Ground state of 5 logarithmic charges on the interval (−1, 1) beside 3 fixed charges

5 classical unit charges move on the interval (−1, 1), with the pair energy −ln|x − x′|. Each also has the energy U(x) = −(1/2) ln|x + 1| − ln|x| − 5 ln|x − 1|, from a charge 1/2 fixed at −1, a charge 1 fixed at 0 and a charge 5 fixed at 1. Find the lowest energy E₀, and how many charges lie on each side of 0.

Bounds, including the cost of any other n, are rounded outwards (lower ones down, upper ones up). Gaps come from the printed bounds.

With the order fixed, and the number n of charges left of 0, every term is convex, so the energy lies above its tangent plane and a stationary point is that sector's minimum. Following Stieltjes, let y = Π(x − x_i). The force on x_i from the other mobile charges is y″/(2y′), and must equal U′ = −(1/2)/(x + 1) − 1/x − 5/(x − 1). So (x³ − x)y″ + (13x² + 9x − 2)y′ vanishes at all 5 zeros of y, and is a multiple of y. The leading power fixes the factor as 85x + λ, with λ still free.

Moving 85xy to the left leaves a tridiagonal eigenvalue problem for λ:
1 ↦ −85x
x ↦ −72x² + 9x − 2
x² ↦ −57x³ + 18x² − 6x
x³ ↦ −40x⁴ + 27x³ − 12x²
x⁴ ↦ −21x⁵ + 36x⁴ − 20x³
x⁵ ↦ 45x⁵ − 30x⁴
The leading minors of λ minus this matrix, by the three-term recursion, are
λ
λ² − 9λ − 170
λ³ − 27λ² − 440λ + 3060
λ⁴ − 54λ³ − 395λ² + 21096λ + 33660
λ⁵ − 90λ⁴ + 749λ³ + 56916λ² − 373796λ − 3659760
λ⁶ − 135λ⁵ + 4169λ⁴ + 57231λ³ − 2686166λ² − 129420λ + 143483400

The last has 6 real roots. Each gives a y with a different n, as isolating its zeros in interval arithmetic shows, so every sector is covered. Σx and E use the unrounded zeros.
λ | Σx | zeros | n | E, at least
−21.861 | −3.184 | −0.975, −0.869, −0.69, −0.455, −0.196 | 5 | 5.7950
−7.143 | −2.483 | −0.971, −0.849, −0.639, −0.356, 0.332 | 4 | 4.831337
8.485 | −1.739 | −0.965, −0.819, −0.557, 0.167, 0.436 | 3 | 6.4433
27.705 | −0.824 | −0.955, −0.757, 0.094, 0.279, 0.516 | 2 | 10.9463
50.671 | 0.27 | −0.929, 0.06, 0.19, 0.369, 0.58 | 1 | 18.9406
77.142 | 1.531 | 0.042, 0.137, 0.275, 0.444, 0.634 | 0 | 31.1704
Each sector attains its E, so 4.831337 ≤ E₀ ≤ 4.831338, with n = 4. Any other n costs at least 0.96 more. For n = 4, y ≈ x⁵ + 2.483x⁴ + 1.928x³ + 0.2837x² − 0.2223x − 0.06224.

Cluster bounds, for comparison. Averaging over all subsets of m charges, E is 20/(m(m − 1)) times the mean energy of a subset in the weaker field tU, with t = (m − 1)/4. The same equation gives a subset's minimum. The last column is the gap per pair, relative to the unit coupling.
m | t | best positions | minimum | factor | lower bound | gap
2 | 1/4 | −0.949, −0.313 | 0.00040 | 10 | 0.004 | 48%
3 | 1/2 | −0.954, −0.603, 0.315 | 0.77208 | 10/3 | 2.573 | 23%
4 | 3/4 | −0.965, −0.776, −0.443, 0.326 | 2.34315 | 5/3 | 3.905 | 9.3%